Frustrating spins 1/2 on an 8-site fragment of the square lattice

All 8 sites have spin s = 1/2. H = Σ J Sᵢ·Sⱼ over 9 bonds:
J = 2 on 2–3, 3–4, 5–6, 6–7
J = −1 on 1–2, 3–6, 5–8
J = x on 2–5, 4–7
As x rises from 0, bound the first point x* at which the ground state's total spin changes.

Bounds are rounded outwards (lower ones down, upper ones up), and the intercepts and slopes of the states' lines are rounded up. Percentages come from the printed bounds.

Write H = A + xB. For x ≤ 0, Lieb–Mattis applies to the sublattices {1,2,4,5,7,8} and {3,6}, of spins 6×1/2 = 3 and 2×1/2 = 1, so S = 2. Let E be the lowest energy with S = 2, and F that of the other 4 sectors. Certified diagonalization (<0.1 s) gives, at x = 0:
S | multiplets | energy ≥ | slope ⟨B⟩ ≤
0 | 14 | −4.342 | −0.417
1 | 28 | −4.381 | −0.105
2 | 20 | −4.446 | 0.312
3 | 7 | −1.689 | 0.501
4 | 1 | 1.249 | 0.501

Split B into solvable pieces:
  S₂·S₅ ≥ −(1/2)×(1/2 + 1) = −0.75
  S₄·S₇ ≥ −(1/2)×(1/2 + 1) = −0.75
So B ≥ −0.75 − 0.75 = −1.5. By Weyl, F ≥ −4.381 − 1.5x while E's state at x = 0 gives E ≤ −4.445 + 0.312x, so x* ≥ 0.064/1.812 ≥ 0.0353.

E and F are concave, so they lie above their chords and below their states' lines ⟨A⟩ + x⟨B⟩. The spin holds while one of E's lines is under F's chords, and has changed once one of F's lines is under E's chords. A coarse scan first finds the spin changed at x = 0.5, so start there.
x = 0.5: E ≥ −4.306 with line −4.426 + 0.244x, and F ≥ −4.591 (S = 0) with line −4.307 − 0.566x.
  −4.445 + 0.312x minus F's chord is −0.064 at 0 and 0.302 at 0.5, so x* ≥ 0.5×0.064/0.366 ≥ 0.087.
  −4.307 − 0.566x minus E's chord is 0.139 at 0 and −0.284 at 0.5, so x* ≤ 0.5×0.139/0.423 ≤ 0.165.
x = 0.13: E ≥ −4.406 with line −4.444 + 0.298x, and F ≥ −4.402 (S = 1) with line −4.374 − 0.211x.
  [0, 0.13] is safe: at worst, at 0.13, −4.405 < −4.402.
  −4.444 + 0.298x minus F's chord is −0.00326 at 0.13 and 0.296 at 0.5, so x* ≥ 0.13 + 0.37×0.00326/0.29926 ≥ 0.1340.
  −4.374 − 0.211x minus E's chord is 0.00457 at 0.13 and −0.1735 at 0.5, so x* ≤ 0.13 + 0.37×0.00457/0.17807 ≤ 0.1395.
x = 0.142: E ≥ −4.4025 with line −4.4444 + 0.2963x, and F ≥ −4.4046 (S = 0) with line −4.3383 − 0.4666x.
  −4.4444 + 0.2963x minus F's chord is −0.003881 at 0.13 and 0.0022746 at 0.142, so x* ≥ 0.13 + 0.012×0.003881/0.0061556 ≥ 0.1375.
  −4.374 − 0.211x minus E's chord is 0.00457 at 0.13 and −0.001462 at 0.142, so x* ≤ 0.13 + 0.012×0.00457/0.006032 ≤ 0.1391.
x = 0.138: E ≥ −4.4037 with line −4.4445 + 0.2967x, and F ≥ −4.4033 (S = 1) with line −4.3732 − 0.2177x.
  [0.13, 0.138] is safe: at worst, at 0.138, −4.4035 < −4.4033.
  −4.4445 + 0.2967x minus F's chord is −0.0002554 at 0.138 and 0.0022314 at 0.142, so x* ≥ 0.138 + 0.004×0.0002554/0.0024868 ≥ 0.1384.
  −4.3732 − 0.2177x minus E's chord is 0.0004574 at 0.138 and −0.0016134 at 0.142, so x* ≤ 0.138 + 0.004×0.0004574/0.0020708 ≤ 0.1389.

So 0.1384 ≤ x* ≤ 0.1389. The width is 0.36% of the lower end, and Weyl's bound reached 26% of that end. To first order in x, S = 0 would cross at (−4.342 + 4.446)/(0.312 + 0.417) ≈ 0.143. Classical spins start to cant near 0.333. Further diagonalization finds a ground state with S = 1 at x = 0.14; S = 0 at x = 0.5, 1, 1.5, 2, 3, 5 and 10.